Raising a lower bound a few Pauli strings at a time: 8 electrons in 6 orbitals of 1,2-dioxetane with its C1–C2 bond stretched to 1.90 Å

1,2-dioxetane (C₂H₄O₂, SMILES C1COO1, with its heavy atoms numbered from the left), with its C1–C2 bond stretched from 1.52 to 1.90 Å. Bond lengths in Å: C2–H7 1.08. We keep 8 electrons in 6 atom-centred combinations of RHF/6-31G* orbitals, and freeze the other 24. They are 1 = sp(C2→H7), 2 = s(H7), 3 = p(O3), 4 = p(O4), 5 = sp(C1→C2), 6 = sp(C2→C1).

We keep only the states in which each of the orbital pairs (1, 2) and (5, 6) holds one up and one down electron. Orbitals 3 and 4 stay full. Each electron is then a qubit, which is 0 in the first orbital of its pair and 1 in the second. Qubits 1 and 2 are the pairs' up electrons, and 3 and 4 their down electrons. Leaving out states can only raise the energy, so a lower bound for these qubits is not one for the whole active space. In Pauli strings, with rounded coefficients in millihartree and without its constant or any very small terms, H is defined as the average of this sum and its image under the exchange of qubits 1 ↔ 3 and 2 ↔ 4:
−876 X1 − 119 Z1 − 477 X2 + 9 X1Z2 − 6 Z1X2 − 58 Z1Z2 + 15 X1X3 − 16 X1Z3 + 157 Z1Z3 + 10 X1Z4 − 11 Z1X4 − 85 Z1Z4 + 11 X2X4 + 158 Z2Z4

E₀ is the lowest eigenvalue of this H. Its energy is linear in the moments, the expectation values of Pauli strings. As H is real, we can take the state to be real, so that strings with an odd number of Y's have moment zero. We also average the state over the exchange, so that a string and its image have the same moment. Minimizing ⟨H⟩ over all values of the moments that meet a chosen set of necessary conditions is a semidefinite program, and gives a lower bound (the moment or sum-of-squares hierarchy, or bootstrap).

The conditions that we impose are:
- Box bounds: every moment is within ±1.
- The square O†O has ⟨O†O⟩ ≥ 0 for every real combination O of the operators in a chosen basis, so that their moment matrix ⟨A†B⟩ is positive semidefinite. The basis can hold 1 and any string, times i if it has an odd number of Y's. Products follow from X² = Y² = Z² = 1, XY = iZ, YZ = iX and ZX = iY. A moment enters the program when it first appears in H or in a condition, so a larger basis can bring new unknowns. So we test a candidate on the known part of its matrix, leaving out the operators whose products with it are new moments.

This H is small enough to diagonalize, so we do that first. To make a trial state, we take the main kets of the exact lowest state, and optimize and round their amplitudes. This trial state, which we don't normalize, gives an upper bound. Its kets give the qubits in order, with Z = 1 on 0 and Z = −1 on 1.
ψ = 20|0110⟩ + 20|1001⟩ + 19|0100⟩ + 19|1100⟩ + 19|0001⟩ + 19|0011⟩ + 15|0000⟩ + 14|1000⟩ + 14|0010⟩ + 14|1110⟩ + 14|1101⟩ + 14|1011⟩ + 14|0111⟩ + 13|0101⟩ + 11|1111⟩ + 9|1010⟩
Its energy is U ≈ −1377.996. By the gap we mean U minus the lower bound, and by a gain or loss a rise or fall of the lower bound. We also use E₀ to judge our progress and decide when to stop.

We start with these operators in the basis:
Basis: 1
The bound is then −2008.

At each step we look for single operators or small groups that would rule out the current minimizer, and shortlist them, mainly by cheap estimates that use ψ. We try each candidate by solving again, and keep the one that raises the bound most per operator. Those that we show or work through are picked afterwards: the winner, and a sample that favours large gains and violations. Choices are made before rounding, and ties or very near ties are broken arbitrarily. Gains, losses and computed bounds follow from the rounded gaps, so a very small gain or loss shows as zero. Moments, matrix entries, weights and other diagnostics are each rounded from unrounded values, so they can disagree in the last digits, or show as zero when small. Numbers are computed in floating point unless they are called proved. Proved bounds are rounded outwards, and the windows between them come from the printed numbers. By the minimizer we mean the optimal moments, taken near their analytic centre if they aren't unique.

The dual solution is a certificate: it writes ⟨H⟩ as the bound plus nonnegative terms, such as weighted squares. A term's slack is its value in ψ, so the slacks add up to the gap and show where the bound, or ψ, falls short. In a tight certificate, an operator's square can therefore have a large weight only if the operator nearly annihilates ψ. A certificate's split into squares isn't unique, so squares that we quote in different places can come from different splits. In tables, O combines the new operators, and perhaps some already in the basis, so that its square has a negative average at the minimizer.

Step 1. The gap is 630. We try 22 candidates, and show 6.
Terms with most slack, taking at most one from each block: 157(1 + ⟨Z1Z3⟩) has 134; 158(1 + ⟨Z2Z4⟩) has 109; 119(1 − ⟨Z1⟩) has 104.
The off-diagonal moments that lower the minimizer's energy most, relative to ψ, are ⟨X1X3⟩ = −1 (0.98 in ψ; coefficient 15 in ⟨H⟩, counting every term with this moment), ⟨X2⟩ = 1 (0.95 in ψ; coefficient −477 in ⟨H⟩), ⟨X2X4⟩ = −1 (1.00 in ψ; coefficient 11 in ⟨H⟩) and ⟨X1⟩ = 1 (0.976 in ψ; coefficient −876 in ⟨H⟩).
add | O | ⟨O†O⟩ | in ψ | gain
X1, Z1, Z1Z3 | Z1 − Z1Z3 + 0.5 X1 − 1.2 | −4.3 | 1.6 | 256
iY1, Z1, Z3 | Z1 + 0.9 Z3 − 0.5 iY1 − 0.9 | −3.4 | 1.2 | 256
Z1Z2, iZ2Y4, Z2Z4 | Z2Z4 − 0.9 Z1Z2 − 0.5 iZ2Y4 + 0.9 | −3.4 | 1.3 | 237
iY1Z4, Z1Z4, Z2Z4 | Z1Z4 − 0.9 Z2Z4 − 0.5 iY1Z4 − 0.9 | −3.4 | 1.3 | 143
Z1Z4, iY2Z4, Z2Z4 | Z2Z4 − 0.9 Z1Z4 − 0.5 iY2Z4 + 0.9 | −3.4 | 1.3 | 206
Z1Z4, Z2Z4, Z3Z4 | Z1Z4 − Z2Z4 + Z3Z4 − 1 | −8.0 | 2.9 | 116
We keep X1, Z1 and Z1Z3. To see why X1 and the constant go together, note that X1|0001⟩ = |1001⟩. These kets have amplitudes 19 and 20 in ψ, so they cancel in X1 − 0.95. Its square averages to 0.049 in ψ, against 1.0 for X1 alone. The new certificate has X1 in the square of X1 − 0.18 Z1Z3 + 0.12 Z1 − 1.02, with weight 429, and its cross terms with X1 supply all of the coefficient −876 of ⟨X1⟩ in ⟨H⟩.

Step 2. The gap is 374. We try 43 candidates, and show 9.
Terms with most slack: 158(1 + ⟨Z2Z4⟩) has 109; 85(1 − ⟨Z1Z4⟩) has 81.
Off the diagonal, the energy is lowered most by ⟨X1X3⟩ = −1 (0.98 in ψ; coefficient 15 in ⟨H⟩), ⟨X2⟩ = 1 (0.95 in ψ; coefficient −477 in ⟨H⟩), ⟨X2X4⟩ = −1 (1.00 in ψ; coefficient 11 in ⟨H⟩) and ⟨X1Z3⟩ = 1 (0.15 in ψ; coefficient −16 in ⟨H⟩).
The minimizer has ⟨X1Z3⟩ = 1 (0.15 in ψ; coefficient −16 in ⟨H⟩), ⟨X1⟩ = 0.98 and ⟨Z1⟩ = 0.10. For O = X1 + X1Z3 − 1.4,
⟨O†O⟩ = 3.96 + 2⟨Z1⟩ − 2.8⟨X1⟩ − 2.8⟨X1Z3⟩ = 3.96 + 0.20 − 2.74 − 2.80 = −1.38, against 1.1 in ψ.
Adding X1Z3 would constrain ⟨X1Z3⟩, whose box-bound term has slack 14. It gains 15.
Other candidates:
add | O | ⟨O†O⟩ | in ψ | gain
iY1 | iY1 − 0.7 Z1 − 0.7 Z1Z3 | −0.70 | 0.53 | 15
X3 | X1 + X3 − 1 | −2.9 | 1.1 | 41
Z3 | X1 − 0.7 Z3 − 0.7 | −0.70 | 0.53 | 14
Z4 | Z4 + 0.7 X1 − 0.7 Z1 | −0.82 | 1.9 | 10
X1X3 | X1 − X1X3 − 1 | −2.9 | 1.1 | 29
iY1Z4 | iY1Z4 + 0.7 X1 + 0.7 Z1 | −0.82 | 1.9 | 76
Z1X4 | Z1X4 − 0.7 Z1Z3 − 0.7 | −1.0 | 1.5 | 16
Z1Z4 | Z1Z4 − 0.7 Z1Z3 − 0.7 | −1.0 | 1.8 | 94
We keep Z1Z4.

Step 3. The gap is 280.0. We try 50 candidates, and show 12.
Terms with most slack: 158(1 + ⟨Z2Z4⟩) has 109; the square of Z1Z3 − Z1Z4 − 0.65 X1 + 0.66 + … with weight 25 has 46.
(a) The minimizer has ⟨Z1Z2⟩ = 0.97 (0.00 in ψ), ⟨Z2Z4⟩ = −1 (−0.31 in ψ), ⟨Z1Z3⟩ = −0.07 and ⟨Z1Z4⟩ = −0.03. For O = Z1Z2 + Z1Z4 − 0.6 Z1Z3 − 0.6,
⟨O†O⟩ = 2.72 + 2⟨Z2Z4⟩ − 2.4⟨Z1Z4⟩ − 2.4⟨Z1Z2⟩ + 0.72⟨Z1Z3⟩ = 2.72 − 2.00 + 0.07 − 2.33 − 0.05 = −1.59, against 1.9 in ψ.
Adding Z1Z2 would constrain ⟨Z2Z4⟩, whose box-bound term has slack 109. It gains 48.5.
(b) The minimizer has ⟨X2⟩ = 1. For O = X1X2 − 0.7 X1 − 0.7 iX1Y2Z4,
⟨O†O⟩ = 1.98 − 1.4⟨X2⟩ + 1.4⟨Z2Z4⟩ = 1.98 − 1.40 − 1.40 = −0.82, against 0.21 in ψ.
Adding X1X2 and iX1Y2Z4 would bring in 4 new moments, and constrain ⟨Z2Z4⟩ and ⟨X2⟩, whose box-bound terms have slack 109 + 25 = 134. They gain 132.5, though neither helps alone.
Gains from other candidates: iY1 → 26.4; iY1, Z1Z2 and Z1X3 → 110.6; X3 → 39.9; X4 → 9.3; X1X3 → 29.6; X1Z4 → 12.2; Z1X4 → 17.6; iZ1Y4 → 44.6; iZ1Z2Y3 → 8.7; Z1Z3X4 → 39.2.
We keep X1X2 and iX1Y2Z4. Note that X1X2|0000⟩ = X1|0100⟩. These kets have amplitudes 15 and 19 in ψ, so they cancel in X1X2 − 0.79 X1. Its square averages to 0.13 in ψ, against 1.0 for X1X2 alone. The new certificate has X1X2 in the square of X1X2 − 0.95 X1 − 0.31 iX1Y2Z4, with weight 251, and its cross terms with X1X2 supply all of the coefficient −477 of ⟨X2⟩ in ⟨H⟩.

Step 4. The gap is 147.5. We try 50 candidates, and show 11.
Terms with most slack: the square of Z1Z3 − Z1Z4 − 0.69 X1 + 0.66 + … with weight 25 has 46; 15(1 + ⟨X1X3⟩) has 30; 11(1 + ⟨X2X4⟩) has 22.
(a) The minimizer has ⟨X1X3⟩ = −1 (0.98 in ψ; coefficient 15 in ⟨H⟩) and ⟨X1⟩ = 0.99. For O = X1 + X3 − 1,
⟨O†O⟩ = 3 + 2⟨X1X3⟩ − 4⟨X1⟩ = 3.00 − 2.00 − 3.96 = −2.96, against 1.1 in ψ.
Adding X3 would bring in the new moments ⟨X1X2X3⟩ and ⟨X1Z2Z3⟩, and constrain ⟨X1X3⟩ and ⟨X1Z3⟩, whose box-bound terms have slack 30 + 14 = 44. It gains 39.9.
(b) The minimizer has ⟨X1Z2⟩ = −1 (0.00 in ψ; coefficient 9 in ⟨H⟩) and ⟨Z2⟩ = 0.36. For O = Z1X3Z4 + 0.8 Z1 − 0.8 Z1Z4,
⟨O†O⟩ = 2.28 + 1.6⟨X1Z2⟩ − 1.6⟨X1⟩ − 1.28⟨Z2⟩ = 2.28 − 1.60 − 1.58 − 0.46 = −1.36, against 0.72 in ψ.
Adding Z1X3Z4 would bring in the new moments ⟨X1Z2Z3⟩ and ⟨Y1Y2X3⟩, and constrain ⟨X1Z2⟩, whose box-bound term has slack 9. It gains 42.4.
Gains from other candidates: iY1 → 31.7; iY1 and Z1X3 → 69.7; X2 → 5.0; X1Z2 → 11.1; Y1Y2 → 36.6; iY1Z2 → 36.7; Z1Z2 → 38.0; iY1X4 → 9.2; Z1Z3X4 → 28.0.
We keep Z1X3Z4. Note that Z1X3Z4|0100⟩ = Z1Z4|0110⟩. These kets have amplitudes 19 and 20 in ψ, so they cancel in Z1X3Z4 − 0.95 Z1Z4. Its square averages to 0.049 in ψ, against 1.0 for Z1X3Z4 alone. The new certificate has Z1X3Z4 in the square of Z1Z4 − 0.9 Z1X3Z4 − 0.26 Z1Z3 − 0.07 Z1, with weight 77, and its cross terms with Z1X3Z4 supply −138 of the coefficient −876 of ⟨X1⟩ in ⟨H⟩.

Step 5. The gap is 105.1. We try 50 candidates, and show 9.
Terms with most slack: 15(1 + ⟨X1X3⟩) has 30; 11(1 + ⟨X2X4⟩) has 22; 16(1 − ⟨X1Z3⟩) has 14.
Off the diagonal, the energy is lowered most by ⟨X1X3⟩ = −1 (0.98 in ψ; coefficient 15 in ⟨H⟩), ⟨X2X4⟩ = −1 (1.00 in ψ; coefficient 11 in ⟨H⟩) and ⟨X1Z3⟩ = 1 (0.15 in ψ; coefficient −16 in ⟨H⟩).
The minimizer has ⟨X1Z4⟩ = −1 (0.00 in ψ; coefficient 10 in ⟨H⟩), ⟨Z2⟩ = 1.00 (0.00 in ψ) and ⟨X1⟩ = 0.96. For O = Z1 + iY1Z4 − Z1Z4,
⟨O†O⟩ = 3 + 2⟨X1Z4⟩ − 2⟨Z2⟩ − 2⟨X1⟩ = 3.00 − 2.00 − 2.00 − 1.92 = −2.92, against 1.0 in ψ.
Adding iY1Z4 would bring in the new moments ⟨Z1Z2X3⟩ and ⟨Z1X2Z4⟩, and constrain ⟨X1X3⟩ and ⟨X1Z4⟩, whose box-bound terms have slack 30 + 10 = 40. It gains 34.1.
Other candidates:
add | O | ⟨O†O⟩ | in ψ | gain
iY1 | iY1 − Z1 + Z1Z4 | −2.9 | 1.0 | 26.2
X3 | X1 + X3 − 1 | −2.8 | 1.1 | 39.1
iY1X2, X1X2X4 | X1 + iY1X2 + X1X2X4 | −3.0 | 4.5 | 34.6
Y1Y2 | X1X2 − 0.9 X1 − 0.4 iX1Y2Z4 + 0.3 Y1Y2 | −0.11 | 0.090 | 9.1
iY1Z2 | iY1Z2 + 0.9 X1 − 0.9 Z1 − 0.8 X1X2 | −0.37 | 1.9 | 3.5
Z1Z2 | Z1 − 0.8 Z1Z2 − 0.8 Z1Z4 | −1.3 | 1.9 | 8.0
X1Z2X3 | X1 − 0.7 X1X2 + 0.7 X1Z2X3 | −0.75 | 0.65 | 6.7
iY1X2X3 | X1X2 + 0.7 iY1X2X3 − 0.7 | −0.70 | 0.47 | 9.6
We keep X3. Note that X3|0100⟩ = |0110⟩. These kets have amplitudes 19 and 20 in ψ, so they cancel in X3 − 0.95. Its square averages to 0.049 in ψ, against 1.0 for X3 alone. The new certificate has X3 in the square of X3 − 0.27 Z1 + 0.25 X1 − 1.2 + …, with weight 30, and its cross terms with X3 supply all of the coefficient 15 of ⟨X1X3⟩ in ⟨H⟩.

Step 6. The gap is 66.0. We try 50 candidates, and show 6.
Off the diagonal, the energy is lowered most by ⟨X2X4⟩ = −1 (1.00 in ψ; coefficient 11 in ⟨H⟩), ⟨X1Z4⟩ = −1 (0.00 in ψ; coefficient 10 in ⟨H⟩) and ⟨Z1X4⟩ = 1 (0.13 in ψ; coefficient −11 in ⟨H⟩).
add | O | ⟨O†O⟩ | in ψ | gain
iY1 | iY1 − 0.9 Z1 + 0.9 Z1Z4 | −1.9 | 0.85 | 19.0
iY1, X1X4 | iY1 + X1X2 + X1X4 | −3.0 | 4.5 | 48.7
X2, X4 | Z1 − X2 − X4 | −3.0 | 4.5 | 34.1
Z1X2 | Z1X2 − 0.7 Z1Z3 − 0.7 | −1.0 | 1.5 | 10.4
X1X4 | X1 − X1X2 − X1X4 | −2.8 | 1.2 | 19.6
X1X2X4 | X1 − X1X2 + X1X2X4 | −2.8 | 1.2 | 22.0
We keep iY1 and X1X4.

If a square averages to −v at the minimizer, forcing it up to zero should raise the bound by about kv²/2, where k is its stiffness. A new operator often gains more than that, since it allows other squares too. One extra solve gives the stiffness of every square: 1/k = gᵀ(∇²Φ)⁻¹g, where g is the gradient of that average with respect to the independent moments, and Φ = −μ Σ log det is the interior-point solver's barrier, summed over the blocks and scalar inequalities, at the central path's point with μ = gap/200. These estimates can be a poor guide, so we leave them out at steps where box bounds account for much of the gap, and out of a step's table, or its set of worked examples, if that has an estimate far above the gap.

Step 7. The gap is 17.29. We try 52 candidates, and show 6.
Terms with most slack: the square of Z1X3Z4 − 0.94 Z1Z4 − 0.34 X1 + 0.29 X3 + … with weight 90 has 9.2.
Off the diagonal, the energy is lowered most by ⟨X1Z2⟩ = −0.81 (0.00 in ψ; coefficient 9 in ⟨H⟩), ⟨X1Z4⟩ = −0.69 (0.00 in ψ; coefficient 10 in ⟨H⟩), ⟨X2X4⟩ = 0.78 (1.00 in ψ; coefficient 11 in ⟨H⟩) and ⟨X1⟩ = 0.9762 (0.9756 in ψ; coefficient −876 in ⟨H⟩).
add | lowest eigenvector of the enlarged matrix | eigenvalue −v | eigenvector's square in ψ | k | kv²/2 | gain
Z4 | 0.7 X1X4 − 0.5 Z4 − 0.4 X3 − 0.3 + … | −0.35 | 0.46 | 19 | 1.2 | 1.34
Z1Z2 | 0.6 Z1Z2 + 0.5 Z1Z4 + 0.4 iY1 + 0.3 Z1 + … | −0.38 | 0.83 | 7.8 | 0.56 | 12.79
Z1Z2, iY1Z2Z4 | 0.5 Z1Z2 + 0.5 iY1 + 0.5 iY1Z2Z4 + 0.5 Z1Z4 + … | −0.86 | 0.67 | 4.1 | 1.5 | 13.00
iY2X3 | 0.7 X1X2 − 0.5 iY2X3 − 0.4 iX1Y2Z4 − 0.2 X1X4 + … | −0.60 | 0.38 | 12 | 2.2 | 2.29
X1Y2Y4 | 0.5 iX1Y2Z4 − 0.5 X1X2 + 0.5 X1Y2Y4 + 0.4 X1 + … | −0.28 | 0.044 | 160 | 6.3 | 2.41
X2X3X4 | 0.5 X1X4 − 0.5 X2X3X4 − 0.5 X3 + 0.5 X1X2 + … | −0.090 | 0.14 | 290 | 1.2 | 1.24
We keep Z1Z2.

Step 8. The gap is 4.50. We try 50 candidates, and show 9.
Terms with most slack: the square of X1X4 + 0.99 iY1 − 0.81 Z1 − 0.42 + … with weight 5.9 has 2.6.
(a) The minimizer has ⟨X1Z2X3⟩ = −0.49 (0.00 in ψ; coefficient 0 in ⟨H⟩) and ⟨X2⟩ = 0.94. For O = X1X2 − 0.9 X1 − 0.5 iY2X3,
⟨O†O⟩ = 2.06 − 1.8⟨X2⟩ + ⟨X1Z2X3⟩ = 2.060 − 1.692 − 0.490 = −0.122, against 0.35 in ψ.
Adding iY2X3 would bring in the new moments ⟨Z1X2X3⟩ and ⟨Z1Y2Y3⟩, and give the enlarged matrix the lowest eigenvalue −0.28, whose eigenvector's square has stiffness 2.5, which suggests a gain of 0.10. It gains 0.20.
(b) The minimizer has ⟨Y2Y4⟩ = −0.30 (0.31 in ψ; coefficient 0 in ⟨H⟩) and ⟨Z2Z4⟩ = −0.33. For O = X1 − X1X4 − iX1Y2Z4 + X1Z2Z4,
⟨O†O⟩ = 4 − 4⟨X2⟩ + 2⟨Z2Z4⟩ + 2⟨Y2Y4⟩ = 4.00 − 3.76 − 0.66 − 0.60 = −1.02, against 0.21 in ψ.
Adding X1Z2Z4 would bring in the new moments ⟨Z1Z2Z4⟩ and ⟨X1Z2X3Z4⟩, and give eigenvalue −0.28 and stiffness 170, so we expect 6.7, except that a gain can't exceed the gap. It gains 2.40.
Gains from other candidates: Y2Y4 → 1.92; Y1Y2X3 → 0.59; Z1Z2X3 → 0.15; X1Y2Y4 → 2.29; iX1Z2Y4 → 2.18; iZ1Y2X4 → 1.13; X1Z2X3Z4 → 1.97.
We keep X1Z2Z4. Note that X1Z2Z4|0000⟩ = iX1Y2Z4|0100⟩. These kets have amplitudes 15 and 19 in ψ, so they cancel in X1Z2Z4 − 0.79 iX1Y2Z4. Its square averages to 0.13 in ψ, against 1.0 for X1Z2Z4 alone. The new certificate has X1Z2Z4 in the square of iX1Y2Z4 − 0.94 X1Z2Z4 − 0.46 X1X2 + 0.13 X1X4 + …, with weight 159, and its cross terms with X1Z2Z4 supply −300 of the coefficient −477 of ⟨X2⟩ in ⟨H⟩.

Step 9. The gap is 2.103. We try 50 candidates, and show 9.
Terms with most slack: the square of X1 − 0.5 X1Z2Z4 + 0.47 iX1Y2Z4 − 1.22 + … with weight 180 has 1.0.
(a) The minimizer has ⟨X1Z2⟩ = −0.38 (0.00 in ψ; coefficient 9 in ⟨H⟩), ⟨X1Z2X3⟩ = −0.37 (0.00 in ψ; coefficient 0 in ⟨H⟩), ⟨X2⟩ = 0.95 and ⟨X1Z2Z4⟩ = −0.30. For O = Z1Z2 − 0.8 iZ1Y2 + 0.5 iY1 + 0.4 Z1X3Z4,
⟨O†O⟩ = 2.05 − 1.6⟨X2⟩ + ⟨X1Z2⟩ + 0.8⟨X1Z2Z4⟩ + 0.4⟨X1Z2X3⟩ = 2.05 − 1.52 − 0.38 − 0.24 − 0.15 = −0.24, against 0.29 in ψ.
Adding iZ1Y2 would bring in the new moment ⟨Y1Y2X4⟩, and give eigenvalue −0.13 and stiffness 5.3, so we expect 0.045. It gains 1.307.
(b) The minimizer has ⟨X1Z2⟩ = −0.380 (0.00 in ψ; coefficient 9 in ⟨H⟩) and ⟨X2⟩ = 0.952. For O = X1Z2Z4 − 0.9 iX1Y2Z4 + 0.4 Z4,
⟨O†O⟩ = 1.97 − 1.8⟨X2⟩ + 0.8⟨X1Z2⟩ = 1.970 − 1.714 − 0.304 = −0.048, against 0.27 in ψ.
Adding Z4 would bring in the new moments ⟨Z1Z2Z3⟩ and ⟨X1X2Z4⟩, and give eigenvalue −0.20 and stiffness 1.6, so we expect 0.032. It gains 0.230.
Gains from other candidates: iY1Z2 → 0.265; X1Z4 → 0.068; iZ1Y4 → 1.064; X3Z4 → 0.237; iX1X3Y4 → 0.093; iZ1Y3X4 → 0.036; iZ1X2X3Y4 → 0.639.
We keep iZ1Y2. The new certificate has iZ1Y2 in the square of Z1Z2 − 0.95 iZ1Y2 + 0.25 Z1Z4 + 0.16 iX1Y2Z4 + …, with weight 185, and its cross terms with iZ1Y2 supply −350 of the coefficient −477 of ⟨X2⟩ in ⟨H⟩.

Step 10. The gap is 0.796. We try 51 candidates, and show 8.
add | O | ⟨O†O⟩ | in ψ | gain
Z4 | X1 − 0.7 X1X4 − 0.3 X3 + 0.2 iX1Y2Z4 + 0.14 Z4 | −0.016 | 0.027 | 0.342
X1Z3 | iY1 − 0.9 Z1 + 0.8 X1 − 0.7 X3 − 0.3 X1Z3 + 0.2 Z1Z4 | −0.062 | 0.038 | 0.418
Z1X3 | iY1 − Z1X3 − 0.9 Z1Z2 + 0.8 iZ1Y2 | −0.17 | 0.12 | 0.385
Y1Y4 | iY1 + Z1Z4 − 0.9 Z1 + 0.9 Y1Y4 + 0.3 Z1Z2 | −0.13 | 0.084 | 0.253
iY1Z4 | iY1 − Z1 − iY1Z4 + Z1X3Z4 | −0.42 | 0.069 | 0.419
iY1X2X3 | iZ1Y2 − Z1Z2 + 0.8 iY1 − 0.8 iY1X2X3 + 0.3 X1X2 − 0.24 | −0.022 | 0.20 | 0.144
iY1X3X4 | X1X4 + 0.42 iY1 − 0.32 X1Z2Z4 − 0.28 iY1X3X4 − 0.21 Z1Z3 − 1.1 | −0.0078 | 0.013 | 0.180
iY1X3Z4 | iY1 − Z1 + Z1Z4 − iY1X3Z4 | −0.42 | 0.069 | 0.260
We keep iY1Z4. The new certificate has iY1Z4 in the square of Z1Z2 − 0.95 iZ1Y2 − 0.43 X1Z2Z4 + 0.14 iY1Z4 + …, with weight 133.

Step 11. The gap is 0.377. We try 50 candidates, and show 8.
add | eigenvector | −v | in ψ | k | kv²/2 | gain
Z3 | 0.5 Z1 − 0.5 iY1 + 0.1 Z3 − 0.6 + … | −0.0054 | 0.0013 | 2800 | 0.041 | 0.064
X1Z3 | 0.5 X3 − 0.5 iY1 − 0.4 X1X2 + 0.2 X1Z3 + … | −0.010 | 0.0009 | 3100 | 0.16 | 0.094
iY1X3 | 0.6 iY1X3 − 0.4 Z1 + 0.3 Z1X3Z4 + 0.3 + … | −0.012 | 0.0055 | 140 | 0.010 | 0.060
Z1X3 | 0.5 Z1X3 − 0.4 iY1 + 0.4 Z1Z2 + 0.3 + … | −0.010 | 0.0042 | 1000 | 0.050 | 0.122
X1X2X3 | 0.5 Z1Z2 − 0.5 iZ1Y2 + 0.4 iX1Y2Z4 − 0.3 X1X2X3 + … | −0.0015 | 0.00075 | 9100 | 0.010 | 0.020
iY1X2X4 | 0.6 iY1 − 0.6 iY1X2X4 + 0.4 X1X2 − 0.3 X1X4 + … | −0.0048 | 0.0037 | 1900 | 0.022 | 0.013
Y1X2Y4 | 0.6 Y1X2Y4 + 0.6 iY1Z4 − 0.4 X1 + 0.3 X1X4 + … | −0.0027 | 0.0018 | 5600 | 0.020 | 0.017
Z1X2Z3X4 | 0.5 Z1X2Z3X4 + 0.5 iZ1Y2 − 0.5 Z1Z2 − 0.5 Z1Z3 + … | −0.0024 | 0.00057 | 7100 | 0.020 | 0.021
We keep Z1X3.

Step 12. The gap is 0.255. We try 50 candidates, and show 8.
Terms with most slack: the square of X1 + 0.32 Z1Z2 − 0.28 iZ1Y2 − 1.16 + … with weight 247 has 0.12.
add | eigenvector | −v | in ψ | k | kv²/2 | gain
Y1Y3 | 0.6 Z1Z2 − 0.5 iZ1Y2 − 0.4 Z1Z3 − 0.4 Y1Y3 + … | −0.0015 | 0.00016 | 1300 | 0.001 | 0.004
Y1Y4 | 0.5 Y1Y4 + 0.4 iY1Z4 + 0.3 X1X2 − 0.4 + … | −0.0052 | 0.0017 | 380 | 0.005 | 0.008
iZ1Y4 | 0.5 iZ1Y4 − 0.5 Z1Z4 − 0.3 X1 + 0.5 + … | −0.0043 | 0.00019 | 910 | 0.008 | 0.014
iX1Z3Y4 | 0.6 X1Z2Z4 − 0.4 iX1Y2Z4 − 0.04 iX1Z3Y4 + 0.4 + … | −0.0012 | 0.00038 | 50000 | 0.036 | 0.063
iX1Z3Y4, X1X2Z3Z4 | 0.5 iX1Y2Z4 − 0.5 X1Z2Z4 + 0.5 iX1Z3Y4 − 0.5 X1X2Z3Z4 + … | −0.0019 | 0.00059 | 4700 | 0.008 | 0.084
iX1X2Y3Z4 | 0.6 X1Z2Z4 − 0.4 iX1Y2Z4 − 0.4 X1X4 − 0.04 iX1X2Y3Z4 + … | −0.0010 | 0.00073 | 110000 | 0.055 | 0.048
iZ1X2X3Y4 | 0.5 Z1X3Z4 − 0.5 iZ1X2X3Y4 + 0.3 X1X4 − 0.4 + … | −0.0027 | 0.00081 | 290 | 0.001 | 0.001
Z1Y2Z3Y4 | 0.7 Z1Z2 − 0.6 iZ1Y2 − 0.2 X1Z2Z4 + 0.012 Z1Y2Z3Y4 + … | −0.00012 | 0.00011 | 26000000 | 0.19 | 0.046
We keep iX1Z3Y4. The new certificate has iX1Z3Y4 in the square of X1Z2Z4 − 0.86 iX1Y2Z4 − 0.06 iX1Z3Y4 + 1.18 + …, with weight 60.

With 16 operators added, the bound is −1378.188 and the gap is 0.192. We stop here, because little is left to gain in this way.

Putting every allowed operator into the basis would leave a gap of 0.098.

To see which of the first 11 choices still matter, we take each out of the final basis in turn:
operators | gain when added | loss if removed now
X1, Z1, Z1Z3 | 256 | 194.3
Z1Z4 | 94 | 0.266
X1X2, iX1Y2Z4 | 132.5 | 27.47
Z1X3Z4 | 42.4 | 0.027
X3 | 39.1 | 0.981
iY1, X1X4 | 48.7 | 37.4
Z1Z2 | 12.79 | 8.63
X1Z2Z4 | 2.40 | 2.394
iZ1Y2 | 1.307 | 1.445
iY1Z4 | 0.419 | 0.219
Z1X3 | 0.122 | 0.074

A cheaper search takes the candidate with the highest score per operator at each step, without trying the others. Let −v be the lowest eigenvalue that the candidate's block would have at the minimizer, and s the average in ψ of that eigenvector's square. From the same start, each score picks up to 13 operators, and stops sooner if it finds no candidate that fits. These are its picks, and the gap after each:
By the violation v: Z1, Z3 and Z1Z3 → 511; X2 → 494; X4 → 472; Z2 → 361; X1 → 266.2; X3 → 227.5; Z4 → 159.0; iY2 → 8.49; X1X2X4 → 7.63; X1X2Z3X4 → 7.22; X1X2Z3 → 6.69.
By the relative violation v/(v + s): X2 and iY2Z4 → 497; X2X4 → 475; Z2Z3 → 412; Z3Z4 → 348; X2Z3Z4 → 344; X1X2Z4 → 323; iY3Z4 → 306; X2Z4 → 208.4; X1Z4 → 185.6; iY4 → 180.4; iX1Y2 → 179.4; X1Z2X4 → 179.4.
By their product v²/(v + s): X2, X4 and X2X4 → 608; Z1Z2, Z2Z3 and Z2Z4 → 334; Z2X4 and Z1Z2Z3X4 → 322; iZ1Y2X4 → 317; Z1Z2X4 → 199.1; Z2X3X4 → 89.0; X1Z2X4 → 7.97; Z2X3 → 5.63.
The search above left 0.796 after 13 operators.

The sum-of-squares certificate for the conditions that we chose, rounded to rational numbers and verified in exact arithmetic, proves E₀ ≥ −1378.189. These are some of its main squares:
weight | operator | slack
471 | X1 − 0.16 Z1Z3 + 0.13 iY1 − 0.91 + … | 0.083
108 | X1Z2Z4 − 0.98 iX1Y2Z4 − 0.38 Z1Z2 + 0.36 iZ1Y2 + … | 0.035
71 | Z1Z2 − 0.95 iZ1Y2 − 0.19 X1X2 + 0.19 + … | 0.039
28 | X1X4 − 0.38 iX1Y2Z4 + 0.36 iY1 − 1.19 + … | 0.016
3.2 | X1X2 + 0.78 iY1 − 0.72 Z1X3 − 0.74 + … | 0.020

With the trial state, we have proved −1378.189 ≤ E₀ ≤ −1377.996, a window of 0.193. Our earlier diagonalization gave E₀ ≈ −1378.094, so the lower bound is off by 0.095 and the upper by 0.098.